A Schur complement for Rydberg atoms with blockade on a triangle with three tails

The bonds ⟨ij⟩ are 1–2, 1–3, 1–4, 2–3, 2–5, 3–6. Each atom is 0 or 1 (excited, at energy δ), and bonded atoms are never both excited. Each allowed flip has amplitude −g. Enclose the lowest eigenvalue E₀ for
  (a) g = 1; δ = 1 on sites 1, 2, 3 and −2 elsewhere
  (b) g = 2 on sites 1, 2, 3 and 1 elsewhere; δ = 2
  (c) g = 1; δ = 4

Bounds, including intermediate ones, are rounded outwards (lower ones down, upper ones up). Percentages come from the rounded numbers as printed.

(a) No off-diagonal element is positive, so by Perron–Frobenius some ground state is nonnegative and has every symmetry. Up to the site permutations (1 2 3)(4 5 6) and (1 2)(4 5), the amplitudes (with their weights) are ψ₁ on 000000 (1), ψ₂ on 100000 (3), ψ₃ on 000100 (3), ψ₄ on 100010 (6), ψ₅ on 000110 (3), ψ₆ on 100011 (3), ψ₇ on 000111 (1). The weight w counts the configurations that share an amplitude. H is symmetric for the squared norm Σ wψ², and ⟨H⟩ = Σ wψ(Hψ)/Σ wψ². On the amplitudes, H acts as
  (Hψ)₁ = −3ψ₂ − 3ψ₃
  (Hψ)₂ = −ψ₁ + ψ₂ − 2ψ₄
  (Hψ)₃ = −ψ₁ − 2ψ₃ − 2ψ₄ − 2ψ₅
  (Hψ)₄ = −ψ₂ − ψ₃ − ψ₄ − ψ₆
  (Hψ)₅ = −2ψ₃ − 4ψ₅ − ψ₆ − ψ₇
  (Hψ)₆ = −2ψ₄ − ψ₅ − 3ψ₆
  (Hψ)₇ = −3ψ₅ − 6ψ₇

Single out ψ₇, which has the lowest diagonal entry. Call its index a, and write Hₐₖ for the coefficient of ψₖ in (Hψ)ₐ. The block Q of the other amplitudes has no positive off-diagonal element. So for any positive vector u, it exceeds the diagonal matrix of the ratios dₖ = (Qu)ₖ/uₖ by a sum of squares. Eliminating those amplitudes then proves H ≥ E, if E is below every dₖ and Σₖ HₐₖHₖₐ/(dₖ − E) ≤ Hₐₐ − E. With u = (1, …, 1) the ratios are −6, −2, −7, −4, −7, −6, and E = −8.38 passes:
  3/(−7 + 8.38) ≤ 2.1740 ≤ −6 + 8.38 = 2.38.

With u = (2, 1, 3, 1, 6, 2) the ratios are −6, −3, −22/3, −7, −16/3, −7, and E = −7.44 passes:
  3/(−16/3 + 7.44) ≤ 1.4241 ≤ −6 + 7.44 = 1.44.

For an upper bound, ψ = (3, 1, 6, 2, 13, 4, 28) has Hψ = (−21, −6, −45, −13, −96, −29, −207) and ⟨H⟩ = (−63 − 18 − 810 − 156 − 3744 − 348 − 5796)/(9 + 3 + 108 + 24 + 507 + 48 + 784) ≤ −7.3735. Second-order perturbation theory, Hₐₐ − Σₖ HₐₖHₖₐ/(Hₖₖ − Hₐₐ), gives −6 − 3/2 = −7.5, provably too low.

Hence −7.44 ≤ E₀ ≤ −7.3735, a gap of 4.8% of the trial energy's depth below the best unsymmetrized configuration (at −6). Numerically (uncertified) E₀ ≈ −7.3776, so the lower bound has 94% of the slack.

(b) Now
  (Hψ)₁ = −6ψ₂ − 3ψ₃
  (Hψ)₂ = −2ψ₁ + 2ψ₂ − 2ψ₄
  (Hψ)₃ = −ψ₁ + 2ψ₃ − 4ψ₄ − 2ψ₅
  (Hψ)₄ = −ψ₂ − 2ψ₃ + 4ψ₄ − ψ₆
  (Hψ)₅ = −2ψ₃ + 4ψ₅ − 2ψ₆ − ψ₇
  (Hψ)₆ = −2ψ₄ − 2ψ₅ + 6ψ₆
  (Hψ)₇ = −3ψ₅ + 6ψ₇

Single out ψ₁. With u = (5, 4, 2, 2, 1, 1) the ratios are 6/5, −1, −3, −3/2, −2, 0, and E = −3.63 passes:
  12/(6/5 + 3.63) + 3/(−1 + 3.63) ≤ 3.6252 ≤ 3.63.

With u = (16, 13, 6, 5, 3, 2) the ratios are 5/4, −8/13, −7/2, −14/5, −4/3, −3/2, and E = −3.54 passes:
  12/(5/4 + 3.54) + 3/(−8/13 + 3.54) ≤ 3.5310 ≤ 3.54.

For an upper bound, ψ = (19, 8, 6, 3, 2, 1, 1) has Hψ = (−66, −28, −23, −9, −7, −4, 0) and ⟨H⟩ = (−1254 − 672 − 414 − 162 − 42 − 12)/(361 + 192 + 108 + 54 + 12 + 3 + 1) = −2556/731 ≤ −3.4965. Second-order perturbation theory gives −6 − 3/2 = −7.5, provably too low.

Hence −3.54 ≤ E₀ ≤ −3.4965, a gap of 1.2% of the trial energy's depth below the best unsymmetrized configuration (at 0). Numerically E₀ ≈ −3.5022, so the lower bound has 87% of the slack.

(c) Now
  (Hψ)₁ = −3ψ₂ − 3ψ₃
  (Hψ)₂ = −ψ₁ + 4ψ₂ − 2ψ₄
  (Hψ)₃ = −ψ₁ + 4ψ₃ − 2ψ₄ − 2ψ₅
  (Hψ)₄ = −ψ₂ − ψ₃ + 8ψ₄ − ψ₆
  (Hψ)₅ = −2ψ₃ + 8ψ₅ − ψ₆ − ψ₇
  (Hψ)₆ = −2ψ₄ − ψ₅ + 12ψ₆
  (Hψ)₇ = −3ψ₅ + 12ψ₇

Single out ψ₁. With u = (1, …, 1) the ratios are 2, 0, 5, 4, 9, 9, and E = −2.2 passes:
  3/(2 + 2.2) + 3/(0 + 2.2) ≤ 2.0780 ≤ 2.2.

With u = (3, 3, 1, 1, 1, 1) the ratios are 10/3, 8/3, 1, 0, 9, 9, and E = −1.38 passes:
  3/(10/3 + 1.38) + 3/(8/3 + 1.38) ≤ 1.3779 ≤ 1.38.

For an upper bound, ψ = (23, 5, 5, 1, 1, 0, 0) has Hψ = (−30, −5, −7, −2, −2, −3, −3) and ⟨H⟩ = (−690 − 75 − 105 − 12 − 6)/(529 + 75 + 75 + 6 + 3) = −111/86 ≤ −1.2906. Second-order perturbation theory gives −3/4 − 3/4 = −1.5, provably too low.

Hence −1.38 ≤ E₀ ≤ −1.2906, a gap of 6.9% of the trial energy's depth below the best unsymmetrized configuration (at 0). Numerically E₀ ≈ −1.2983, so the lower bound has 91% of the slack.